Delsarte–Yudin bounds for 14 particles on the sphere S⁵ with the harmonic contact repulsion max(0, 1 − r/1.4)²

N = 14 classical particles lie on the unit sphere in ℝ⁶, and r is the chord between two. The energy E sums max(0, 1 − r/1.4)² over all 91 pairs, and E₀ is its minimum. Particles may coincide.

Bounds are rounded outwards (lower ones down, upper ones up) after allowing for numerical error, which can move even a round value. Gaps and the slack on the trial come from the printed bounds, and shares of the slack are rounded so that they add up.

Write max(0, 1 − r/1.4)² as f(t), with t = x·y = 1 − r²/2. The zonal polynomials of S⁵ are P₁ = t, P₂ = (6t² − 1)/5, P₃ = (8t³ − 3t)/5, P₄ = (80t⁴ − 48t² + 3)/35, P₅ = (24t⁵ − 20t³ + 3t)/7, … By the addition theorem, each structure factor S_k = 1 + (1/7) Σ_pairs P_k(t) is a sum of squares. For h = Σ c_k P_k,
E = 98 c₀ − 7 h(1) + Σ_pairs (f − h) + 7 Σ_(k≥1) c_k S_k,
so E₀ ≥ 98 c₀ − 7 h(1) if h ≤ f and c₁, c₂, … ≥ 0. Numerically f = 0.0310 + 0.117 P₁ + 0.193 P₂ + 0.181 P₃ + 0.0978 P₄ + 0.0373 P₅ + 0.0367 P₆ + 0.0473 P₇ + 0.0307 P₈ + … No coefficient with 1 ≤ k ≤ 20 is below −10⁻⁵.

Linear programs find h, and interval arithmetic proves h ≤ f. The dual optimum (uncertified) gives a particle w partners at each contact point t, and its first negative S_k shows the least degree worth trying next. Up to degree 1 nothing beats h = 0 noticeably.
degree | t (w) with w ≥ 0.01 | f(t) | lower bound | next S_k ≤ −0.002 (k ≤ 14) | seconds
2 | −1 (1.3), 0.028 (11.7) | 0, 2×10⁻⁵ | 0.001 | S₃ = −0.52 | 0.1
3 | −0.776 (2.1), 0.061 (10.9) | 0, 0.0004 | 0.034 | – | 0.07

The best of 300 descents has, numerically, 5 kinds of site (4 + 3 + 3 + 2 + 2), with t from −0.923 to 0.190. Its S_k start 0.016, 0.029, 0.26, 1.7, 1.3, 0.84, 0.67, 1.2. Its verified energy gives 0.034 ≤ E₀ ≤ 0.174. Relative to the upper bound, the gap is 99% at degree 2 and 80% at 3.

A short certificate is exactly
h = 0.0068 + 0.028 P₁ + 0.038 P₂ + 0.019 P₃,
with h ≤ f proved on 11 subintervals. It has h(1) = 0.0918 against f(1) = 1, so E₀ ≥ 0.023. Its slack on the trial is 0.151. From unrounded values, the S_k supply 30.0% of that, including S₁ (2.1%), S₂ (5.1%) and S₃ (22.8%). The table shares out the rest, assigning the trial's pairs to the nearest local minimum of f − h.
t | P₁, P₂, P₃ | f | h | pairs | share of slack
−0.761 | −0.761, 0.495, −0.249 | 0 | −0.0004 | 19 | 15.3%
0.062 | 0.062, −0.195, −0.037 | 0.0005 | 0.0004 | 72 | 54.7%

The same h gives E₀ ≥ 0.0034N² − 0.0459N for every N.
N | lower | upper
12 | −0.0612 | 0.0001
13 | −0.023 | 0.091
14 | 0.023 | 0.174
15 | 0.076 | 0.261
16 | 0.136 | 0.394
A negative bound says less than E₀ ≥ 0, which holds as f ≥ 0.